Bounds without integrals for a linear rotor in an axial field

(a) A linear rotor has H = L² + V with V = −cos²θ + cos³θ, in units of its rotational constant. E₀ is its lowest energy with L_z = 2. Enclose E₀ between the extremes of local energies.
(b) As in (a), with V = −6 cos²θ + cos³θ.

(a) Writing ψ = f(θ) sin²θ e^(2iϕ) turns H into −∇² + V on f, where ∇²f = f″ + 5f′ cot θ, with weight sin⁵θ, and V gains the constant 6. With c = cos θ ∈ [−1, 1] and the constant 6 included, V = c³ − c² + 6.

The positive function φ = exp(−∫W dθ) has the local energy U = Hφ/φ = V + div W − W², where div W = W′ + 5W cot θ. Barta's inequality gives E₀ ≥ inf U. If φ has finite energy, its energy is an average of U, so E₀ ≤ sup U too.

With W = (bc² + ac) sin θ, U = b²c⁶ + 2abc⁵ + (a² − b²)c⁴ + (−2ab + 8b + 1)c³ + (−a² + 7a − 1)c² − 2bc + 6 − a, and inf U is largest near a = 0.211 and b = −0.0837. For W = (c/5 − c²/10) sin θ,
  div W = −4c³/5 + 7c²/5 + c/5 − 1/5 and W² = −c⁶/100 + c⁵/25 − 3c⁴/100 − c³/25 + c²/25
  U = c⁶/100 − c⁵/25 + 3c⁴/100 + 6c³/25 + 9c²/25 + c/5 + 29/5
  U − 23/4 = (1/5)(c + 1/2)² + c²(c + 1)[(c + 1)[(1/100)(c − 3)² + 1/20] + 1/50] ≥ 0
so E₀ ≥ 23/4 = 5.75.

The same form can make sup U small instead. For W = (c/12 − c²/8) sin θ,
  div W = −c³ + 7c²/12 + c/4 − 1/12 and W² = −c⁶/64 + c⁵/48 + 5c⁴/576 − c³/48 + c²/144
  U = c⁶/64 − c⁵/48 − 5c⁴/576 + c³/48 − 61c²/144 + c/4 + 71/12
  149/25 − U = (75/208)(c − 26/75)² + (1/64)c²(c + 1)(1 − c)(c − 2/3)² + 35c²/624 ≥ 0
so E₀ ≤ 149/25 = 5.96. Here φ is smooth and bounded.

So 5.750 ≤ E₀ ≤ 5.960, a gap of 2.7% of the height above the bottom of the well (7.85). Numerically (uncertified) E₀ ≈ 5.8520. On the same scale the lower bound misses it by 1.3%, and the upper by 1.4%.

(b) With c = cos θ ∈ [−1, 1] and the constant 6 included, V = c³ − 6c² + 6.

With W = (bc + a) sin θ, U = b²c⁴ + (2ab + 1)c³ + (a² − b² + 7b − 6)c² + (6a − 2ab)c − a² − b + 6, and inf U is largest near a = −0.0409 and b = 0.976. For W = (c − 1/30) sin θ,
  div W = 7c² − c/5 − 1 and W² = −c⁴ + c³/15 + 899c²/900 − c/15 + 1/900
  U = c⁴ + 14c³/15 + c²/900 − 2c/15 + 4499/900
  U − 249/50 = c⁴ + 14c³/15 + c²/900 − 2c/15 + 17/900 = (c² + 7c/15 − 1/8)² + (1/30)(c − 1/4)² + 17/14400 ≥ 0
so E₀ ≥ 249/50 = 4.98.

The same form can make sup U small instead. For W = (5c/6 − 1/8) sin θ,
  div W = 35c²/6 − 3c/4 − 5/6 and W² = −25c⁴/36 + 5c³/24 + 391c²/576 − 5c/24 + 1/64
  U = 25c⁴/36 + 19c³/24 − 487c²/576 − 13c/24 + 989/192
  21/4 − U = (1 − c)[(c + 1/4)²(25c/36 + 41/36) + (1/36)(c + 1)] ≥ 0
so E₀ ≤ 21/4 = 5.25. Here φ is smooth and bounded.

With W = (kc² + bc + a) sin θ, U = k²c⁶ + 2bkc⁵ + (2ak + b² − k²)c⁴ + (2ab − 2bk + 8k + 1)c³ + (a² − 2ak − b² + 7b − 6)c² + (−2ab + 6a − 2k)c − a² − b + 6, and inf U is largest near a = −0.0628, b = 0.938 and k = −0.119. For W = (−7c²/64 + 15c/16 − 1/16) sin θ,
  div W = −7c³/8 + 105c²/16 − 5c/32 − 15/16 and W² = −49c⁶/4096 + 105c⁵/512 − 3607c⁴/4096 − 45c³/512 + 455c²/512 − 15c/128 + 1/256
  U = 49c⁶/4096 − 105c⁵/512 + 3607c⁴/4096 + 109c³/512 − 167c²/512 − 5c/128 + 1295/256
  U − 251/50 = (c − 2/5)²[(49/4096)(c² − 286c/35 − 21/5)² + 2457c²/102400 + (7c/8000 + 2479/512000)] + (211c/100000 + 811/200000) ≥ 0
so E₀ ≥ 251/50 = 5.02.

The same form can make sup U small instead. For W = (−9c²/80 + 17c/20 − 11/200) sin θ,
  div W = −9c³/10 + 119c²/20 − 21c/200 − 17/20 and W² = −81c⁶/6400 + 153c⁵/800 − 23111c⁴/32000 − 391c³/4000 + 14637c²/20000 − 187c/2000 + 121/40000
  U = 81c⁶/6400 − 153c⁵/800 + 23111c⁴/32000 + 791c³/4000 − 15637c²/20000 − 23c/2000 + 205879/40000
  129/25 − U = c²(1 − c)[(c + 1)[(81/6400)(c − 68/9)² + 99/8000] + 13/2000] + 1619c²/40000 + (23c/2000 + 521/40000) ≥ 0
so E₀ ≤ 129/25 = 5.16. Here φ is smooth and bounded.

So 5.020 ≤ E₀ ≤ 5.160, a gap of 1.2% of the height above the bottom of the well (12.1). Numerically (uncertified) E₀ ≈ 5.0592. On the same scale the lower bounds 4.980 and 5.020 miss it by 0.65% and 0.32%, and the upper bounds 5.250 and 5.160 by 1.6% and 0.83%.